Diamagnetism and the Landau bound combined

(a) A particle in the plane has H = Π² + V, where Π = p − A and ħ = 2m = 1. The field curl A is B = 6r, and V = r⁴. Enclose its lowest energy E₀ over all angular momenta.
(b) As in (a), with V = 2r⁴.
(c) As in (a), with V = 4r⁴.

Bounds are rounded outwards (lower ones down, upper ones up). Gaps and percentages come from the rounded numbers as printed.

(a) As [Π₁, Π₂] = iB, Π² − B is a square. By the diamagnetic inequality also Π² ≥ div W − W² for any radial field W, with div W = W′ + W/r. Mixing them in shares θ and 1 − θ gives H ≥ U = V + θB + (1 − θ)(div W − W²).

θ = 1 has U = r⁴ + 6r, and so E₀ ≥ 0.

θ = 0 with W = r²/2 + r has
  U = r⁴ + (−r⁴/4 − r³ − r² + 3r/2 + 2) = 3r⁴/4 − r³ − r² + 3r/2 + 2
  U − 2 = 3r⁴/4 − r³ − r² + 3r/2 = (3/4)r²(r − 3/2)² + (5/4)r(r − 43/40)² + 71r/1280 ≥ 0
so E₀ ≥ 2.

θ = 1/2 with W = 9r/4 + 1/4 has
  U = r⁴ + (1/2)·6r + (1/2)(−81r²/16 − 9r/8 + 71/16 + 1/(4r)) = r⁴ − 81r²/32 + 39r/16 + 71/32 + 1/(8r)
  r(U − 49/16) = r⁵ − 81r³/32 + 39r²/16 − 27r/32 + 1/8 = (r − 3/4)²[(r − 1/3)²(r + 2) + r²/6 + 17r/54] + 55r³/864 + r²/96 ≥ 0
so E₀ ≥ 49/16 > 3.06.

Upper bound. Take A azimuthal, of size 2r². Radial states see the potential 5r⁴. The state ψ = e^(−ar²/2) has ⟨rⁿ⁺²⟩/⟨rⁿ⟩ = (n + 2)/(2a), and kinetic energy a. So ⟨H⟩ = a + 10/a², which has a minimum near a = 2.71, and a = 5/2 gives E₀ ≤ 5/2 + 8/5 = 41/10 = 4.1.

So 3.06 ≤ E₀ ≤ 4.10, a gap of 28% of ⟨Π²⟩ (3.74). Numerically (uncertified) E₀ ≈ 4.010. On the same scale the lower bounds 0.00, 2.00 and 3.06 miss it by 107%, 54% and 25%, and the upper by 2.4%.

(b) θ = 1 has U = 2r⁴ + 6r, and so E₀ ≥ 0.

θ = 0 with W = r²/3 + 4r/3 has
  U = 2r⁴ + (−r⁴/9 − 8r³/9 − 16r²/9 + r + 8/3) = 17r⁴/9 − 8r³/9 − 16r²/9 + r + 8/3
  U − 21/8 = 17r⁴/9 − 8r³/9 − 16r²/9 + r + 1/24 = (r − 3/4)²(17r²/9 + 35r/18 + 2/27) + r²/432 + 5r/288 ≥ 0
so E₀ ≥ 21/8 > 2.62.

θ = 1/2 with W = 8r/3 + 1/6 has
  U = 2r⁴ + (1/2)·6r + (1/2)(−64r²/9 − 8r/9 + 191/36 + 1/(6r)) = 2r⁴ − 32r²/9 + 23r/9 + 191/72 + 1/(12r)
  r(U − 13/4) = 2r⁵ − 32r³/9 + 23r²/9 − 43r/72 + 1/12 = (r − 2/3)²[(16/15)(r − 5/12)² + 2r³ + 8r²/5] + 29r/648 + 1/972 ≥ 0
so E₀ ≥ 13/4 = 3.25.

Upper bound. Take A azimuthal, of size 2r². Radial states see the potential 6r⁴. The state ψ = e^(−ar²/2) has ⟨rⁿ⁺²⟩/⟨rⁿ⟩ = (n + 2)/(2a), and kinetic energy a. So ⟨H⟩ = a + 12/a², which has a minimum near a = 2.88, and a = 3 gives E₀ ≤ 3 + 4/3 = 13/3 < 4.34.

So 3.25 ≤ E₀ ≤ 4.34, a gap of 29% of ⟨Π²⟩ (3.79). Numerically (uncertified) E₀ ≈ 4.261. On the same scale the lower bounds 0.00, 2.62 and 3.25 miss it by 112%, 43% and 27%, and the upper by 2.1%.

(c) θ = 1 has U = 4r⁴ + 6r, and so E₀ ≥ 0.

θ = 0 with W = 2r²/3 + 5r/3 has
  U = 4r⁴ + (−4r⁴/9 − 20r³/9 − 25r²/9 + 2r + 10/3) = 32r⁴/9 − 20r³/9 − 25r²/9 + 2r + 10/3
  U − 10/3 = 32r⁴/9 − 20r³/9 − 25r²/9 + 2r = r(r − 2/3)²(32r/9 + 14/27) + 2r(r − 11/12)² + 173r/1944 ≥ 0
so E₀ ≥ 10/3 > 3.33.

θ = 1/2 with W = 3r + 1/10 has
  U = 4r⁴ + (1/2)·6r + (1/2)(−9r² − 3r/5 + 599/100 + 1/(10r)) = 4r⁴ − 9r²/2 + 27r/10 + 599/200 + 1/(20r)
  r(U − 107/30) = 4r⁵ − 9r³/2 + 27r²/10 − 343r/600 + 1/20 = (r − 1/2)²[(45/16)(r − 4/15)² + 4r³ + 19r²/16] + r/300 ≥ 0
so E₀ ≥ 107/30 > 3.56.

Upper bound. Take A azimuthal, of size 2r². Radial states see the potential 8r⁴. The state ψ = e^(−ar²/2) has ⟨rⁿ⁺²⟩/⟨rⁿ⟩ = (n + 2)/(2a), and kinetic energy a. So ⟨H⟩ = a + 16/a², which has a minimum near a = 3.17, and a = 3 gives E₀ ≤ 3 + 16/9 = 43/9 < 4.78.

So 3.56 ≤ E₀ ≤ 4.78, a gap of 31% of ⟨Π²⟩ (3.91). Numerically (uncertified) E₀ ≈ 4.690. On the same scale the lower bounds 0.00, 3.33 and 3.56 miss it by 120%, 35% and 29%, and the upper by 2.3%.